Weighted clusters for the spin-1 Heisenberg model on the J₁–J₂ diamond lattice, J = (1, 0.6)

Spins 1 sit on the infinite J₁–J₂ diamond lattice. Its 3D cell has two sites (A1, A2), and A2(1,0,0) is A2 shifted by (1,0,0) cells. Each cell's 16 bonds form two symmetry classes:
class 1, J₁ = 1: A1–A2, A1–A2(1,0,0), A1–A2(0,1,0), A1–A2(0,0,−1) (first neighbours, making a connected net)
class 2, J₂ = 0.6: A1–A1(1,0,0), A1–A1(0,1,0), A1–A1(0,0,1), A1–A1(1,−1,0), A1–A1(1,0,1), A1–A1(0,1,1), A2–A2(1,0,0), A2–A2(0,1,0), A2–A2(0,0,1), A2–A2(1,−1,0), A2–A2(1,0,1), A2–A2(0,1,1) (second neighbours, making separate nets)
H = Σ J Sᵢ·Sⱼ counts each bond once, with ħ = 1. Bound the ground-state energy per site, e.

Bounds are rounded outwards (lower ones down, upper ones up), and a tiny safety margin can shift even round values. Unless stated otherwise, gaps and percentages come from the printed numbers.

Let c₁, c₂ be the means of ⟨S·S⟩ over each class. Then e = 2c₁ + 3.6 c₂. Adding angular momenta shows 6c₂ ≥ −4 on a tetrahedron (A1, A1(1,0,0), A1(1,−1,0), A1(1,0,1)) and 4c₁ + 6c₂ ≥ −5 on a 5-site simplex (A1, A2, A1(−1,0,0), A1(0,−1,0), A1(0,0,1)). Multiplying by 0.1 and 0.5 and summing gives e ≥ −2.9000.

Any state bounds e from above. These repeat a unit along the given cell vectors, perhaps with commuting or disjoint gates on top, so that interval arithmetic can evaluate them on the infinite lattice.
optimized unit | repeated by | e ≤
14 unentangled spins | (1,2,1) (1,0,2) (1,−1,−1) | −1.4080
six spins with 48 commuting gates exp(−iθSᶻSᶻ), one a bond, in local axes | (1,0,0) (1,−1,1) (0,1,2) | −1.6550
two 9-site clusters | (1,0,2) (1,0,−1) (1,−3,−1) | −1.5484
two 9-site clusters joined by six 3-site gates | (1,0,2) (1,0,−1) (1,−3,−1) | −1.6149

For Anderson's cluster bound, spread one cell's total couplings, 4 for c₁ and 7.2 for c₂, over the matching terms in a cluster, to make an operator W. Averaged over its symmetry copies, ⟨W⟩ = 2e in the ground state, so e ≥ λ/2 for its lowest eigenvalue λ. The weights can be tuned, and other terms added with weights that cancel over equivalent places, since neither changes that average. These are six of 40 clusters tried with tuned weights, each the best trade-off of bound and simplicity in its size range, except V, picked as a weaker contrast:
I, A1 with three of its 16 neighbours: A1, A2(1,0,0), A2(0,1,0), A2(0,0,−1)
II, A1 with four of its 16 neighbours: A1, A2, A2(1,0,0), A2(0,1,0), A2(0,0,−1)
III, a triangle with four of its 30 neighbours: A1, A2, A1(0,0,1), A1(−1,0,0), A1(0,−1,0), A1(1,0,1), A1(0,1,1)
IV, a class-1 bond with six of its 24 neighbours: A1, A2, A1(−1,0,0), A1(0,−1,0), A1(0,0,1), A2(1,0,0), A2(0,1,0), A2(0,0,−1)
V, a class-2 tetrahedron with four of its 34 neighbours: A1, A1(1,0,0), A1(0,1,0), A1(0,0,−1), A2, A2(2,0,0), A2(0,2,0), A2(0,0,−2)
VI, a triangle with six of its 30 neighbours and one further site: A1, A2, A1(0,0,1), A1(1,0,1), A1(0,1,1), A2(1,1,1), A1(−1,0,0), A1(0,−1,0), A2(0,0,1), A2(0,0,−1)

The table has certified lower bounds on e, with the number of free weights in brackets. The gap is from a row's best bound to the best trial state's energy, relative to that energy's magnitude, 1.6550.
cluster | sites | bonds by class | equal weights | tuned weights | added pair terms | added four-site terms | gap | seconds
I | 4 | 3+3 | −3.7334 | none free | none free | none free | 126% | <0.1
II | 5 | 4+6 | −2.8001 | none free | none free | none free | 69% | <0.1
III | 7 | 4+11 | −3.1364 | −2.6913 (5) | −2.6648 (10) | −2.6033 (15) | 57% | 0.5
IV | 8 | 7+12 | −2.6720 | −2.5125 (2) | −2.4760 (4) | −2.4426 (6) | 48% | 0.9
V | 8 | 4+6 | −5.1443 | none free | none free | none free | 211% | 0.1
VI | 10 | 8+13 | −3.9387 | −2.6172 (8) | −2.5418 (26) | not run | 54% | 19
On IV, tuned weights close 16% of the gap from −2.6720, added pair terms 3.6% and added four-site terms 3.3%. The 7 sites of III beat the 8 of V by 2.541.

Number the sites of IV from 1 to 8. Each row's terms share its weight evenly.
for | terms | equal weight | mean in a ground state of that W | tuned weight
c₁ | 1–2 | 4/7 | 0.998 | 0.827
c₁ | 1–6, 1–7, 1–8, 2–3, 2–4, 2–5 | 24/7 | −0.486 | 3.173
c₂ | 1–3, 1–4, 1–5, 2–6, 2–7, 2–8 | 3.6 | −0.513 | 3.829
c₂ | 3–4, 3–5, 4–5, 6–7, 6–8, 7–8 | 3.6 | −0.667 | 3.371
Equal weights let c₁ be −0.486 on 1–6 but 0.998 on the equivalent 1–2. Tuning gives these two terms the weights 0.53 and 0.83, and both means become −0.414 in a mixture of the tuned W's lowest states. For total Sᶻ = 0, 1, 2, 3, 4, W's lowest levels are −5.0250, −5.0247, −5.0247, −4.5040, −3.9851, and no other sector goes below the least of them. With these rounded weights, interval Cholesky factorization proves W ≥ −5.0251, so e ≥ −2.5126. The table's −2.5125 comes from a separate certificate, with the weights tuned to seven decimals.

That optimum still tells apart operators that the lattice makes equivalent. Added terms equalize the sets (a) and (b) in turn.
set | added terms | mean just before its turn | weight
(a) | (S·S)² on 1–2 | 2.404 | 0.074
(a) | (S·S)² on 1–6, 1–7, 1–8, 2–3, 2–4, 2–5 | 1.540 | −0.074
(b) | (S·S)² on 1–3, 1–4, 1–5, 2–6, 2–7, 2–8 | 1.453 | 0.017
(b) | (S·S)² on 3–4, 3–5, 4–5, 6–7, 6–8, 7–8 | 1.285 | −0.017
The four earlier weights are now 0.907, 3.093, 3.858, 3.342. With this rounding, W ≥ −4.9531, so e ≥ −2.4766, a gain of 0.036. With unrounded weights, the two steps bring 96% and 4% of the gain. The table's −2.4760 comes from a separate certificate, with the weights tuned to seven decimals.

The best lower bound is the table's entry for IV with added four-site terms, whose certificate isn't printed. So −2.4426 ≤ e ≤ −1.6550, which is 0.2470 to 1.0346 below the unentangled state's −1.4080.
uncertified mean | optimum of cluster IV | best trial state | difference × coefficient in e
c₁ | −0.2580 | −0.3422 | −0.1684
c₂ | −0.5352 | −0.2696 | 0.9562
The last column adds up to 0.7878, which differs from cluster IV's gap of 0.7876 owing to rounding.

Retuning cluster IV, without added terms, at other values of J₂ gives these bounds, beside its uncertified means:
J₂ | e ≥ | c₁ | c₂
0 | −2.5001 | −1.25 | 1.00
0.2 | −1.6395 | −0.81 | −0.01
0.4 | −1.9562 | −0.46 | −0.43
0.8 | −3.2001 | 0.00 | −0.67
1 | −4.0001 | 0.00 | −0.67
1.4 | −5.6001 | 0.00 | −0.67
Used as a trial state at another J₂, the original ground state has energy e + (6c₂)(J₂ − 0.6), which can't be below that row's bound. Since e ≤ −1.6550, J₂ = 1.4 gives c₂ ≥ (−5.6001 + 1.6550)/4.8 ≥ −0.822 and J₂ = 0.2 gives c₂ ≤ (−1.6395 + 1.6550)/(−2.4) ≤ −0.006.